A moment hierarchy for spins 1/2 and 3/2 on a tube of 5 stacked hexagons

Sites 1…6, 25…30 have spin s = 3/2; sites 7…24 have spin s = 1/2. H = Σ J Sᵢ·Sⱼ over 54 bonds:
J = 2 on 7–13, 8–14, 9–15, 10–16, 11–17, 12–18, 13–19, 14–20, 15–21, 16–22, 17–23, 18–24
J = 1 on the path 1–2–…–6, the path 7–8–…–12, the path 19–20–…–24, the path 25–26–…–30, 1–6, 1–7, 2–8, 3–9, 4–10, 5–11, 6–12, 7–12, 19–24, 19–25, 20–26, 21–27, 22–28, 23–29, 24–30, 25–30
J = −1 on 13–14, 13–18, 14–15, 15–16, 16–17, 17–18
It has 4.4×10¹² states and 24 site symmetries. Enclose its ground-state energy E₀.

Bounds are rounded outwards (lower ones down, upper ones up). Gaps and percentages come from the printed bounds.

Luttinger–Tisza. As a matrix, J + diag(μ) ⪰ 0 for μ = 2.45 on {1…6,25…30}, 5.86 on {7…12,19…24} and 3.05 on {13…18}. Then H + ½Σ μSᵢ² is a sum of squares, and E₀ ≥ −½Σ μ s(s+1) = −½(12×2.45×3.75 + 12×5.86×0.75 + 6×3.05×0.75) ≥ −88.358. With s² instead, unentangled states have ⟨H⟩ ≥ −44.153.

Or split H into solvable pieces and their symmetry images, and add up the minima. S(A) sums the spins on the sites A:
  0.5 S₇·S(1,8,12,13) ≥ −0.5×(1/2)×(3 + 1) = −1 [12 images]
  0.5 S₁·S(2,6,7) ≥ −0.5×(3/2)×(7/2 + 1) = −3.375 [12 images]
  1.5 S₁₃·S(7,19) ≥ −1.5×(1/2)×(1 + 1) = −1.5; likewise S₁₄·S(8,20), S₁₅·S(9,21), S₁₆·S(10,22), S₁₇·S(11,23) and S₁₈·S(12,24)
  −S₁₃·S₁₄ ≥ −(1/2)×(1/2) = −0.25; likewise S₁₃·S₁₈, S₁₄·S₁₅, S₁₅·S₁₆, S₁₆·S₁₇ and S₁₇·S₁₈
Pairs in several pieces get their full J: 2×0.5 = 1 on 1–2, 1–7, 7–8; 1.5 + 0.5 = 2 on 7–13 (and pairs equivalent by symmetry). So E₀ ≥ −12×1 − 12×3.375 − 6×1.5 − 6×0.25 = −63. Luttinger–Tisza's optimum would make 0.5 S₁·S(2,6,7) ≈ −4.6, below its minimum.

Matrix-product states of spin 0 keeping 10, 30, 100 and 300 multiplets (26 s) certify E₀ ≤ −54.262, −55.535, −55.764 and −55.774. From below, minimize ⟨H⟩ over moments that obey ⟨O†O⟩ ≥ 0 for O in a growing span of operators, and two commutator conditions that any ground state meets. Quadratics are Sᵢ·Sⱼ, Sᵢ×Sⱼ and the symmetric traceless tensors SᵢᵃSⱼᵇ (also with i = j). Gaps are relative to the best trial energy, −55.774:
  the identity and the 30 spins, which is Luttinger–Tisza with the best μ (33 moments, <0.1 s): E₀ ≥ −88.117, gap 58%
  + quadratics on the 54 bonds (293 moments, 0.2 s): E₀ ≥ −57.614, gap 3.3%
  + quadratics on 150 pairs within distance 2 (1385 moments, 3 s): E₀ ≥ −57.034, gap 2.3%
  + ⟨[H, Sᵢ·Sⱼ×Sₖ]⟩ = 0 on connected sites (1385 moments, 4 s): E₀ ≥ −57.022, gap 2.2%
  + ⟨[O†, [H, O]]⟩ ≥ 0 on bonds (1385 moments, 4 s): E₀ ≥ −56.848, gap 1.9%
So −1.8950 ≤ E₀/30 ≤ −1.8591. Entanglement gains at least −44.153 + 55.774 = 11.621, and the enclosure's width, 1.074, is 9.2% of that.

The quadratics gain 31.083 in reaching −57.034. That bound falls to −57.834 (3% of the gain lost) without Sᵢ·Sⱼ, falls to −62.007 (16% of the gain lost) without Sᵢ×Sⱼ and barely changes without the tensors.

Uncertified mean ⟨Sᵢ·Sⱼ⟩ in the last relaxation (trial state in brackets), for 120 of the 435 pairs:
  distance 1: −2.80 (−2.77) on 12 pairs like 1–2, −0.84 (−0.80) on 12 pairs like 1–7, −0.23 (−0.23) on 12 pairs like 7–8, −0.44 (−0.44) on 12 pairs like 7–13, −0.04 (−0.07) on 6 pairs like 13–14
  distance 2: 2.01 (2.01) on 12 pairs like 1–3, 0.62 (0.60) on 24 pairs like 1–8
  distance 3: −1.96 (−1.97) on 6 pairs like 1–4
  distance 4: 0.60 (0.53) on 12 pairs like 1–10
  distance 5: −0.48 (−0.44) on 12 pairs like 1–16
The pieces' gap of 13% arises as the trial state's unrounded correlations give 0.5 S₇·S(1,8,12,13) ≈ −0.85 against −1, 0.5 S₁·S(2,6,7) ≈ −3.17 against −3.375, 1.5 S₁₃·S(7,19) ≈ −1.33 against −1.5 and −S₁₃·S₁₄ ≈ 0.07 against −0.25.

With ⟨H⟩ at most the trial energy, quadratics and commutators certify that in any ground state ⟨Sᵢ·Sⱼ⟩, averaged over the 6 pairs like 13–14, is in [−0.21, 0.15], which leaves its sign open. Likewise S(S+1) ≤ 16.6, so the total spin is at most 3.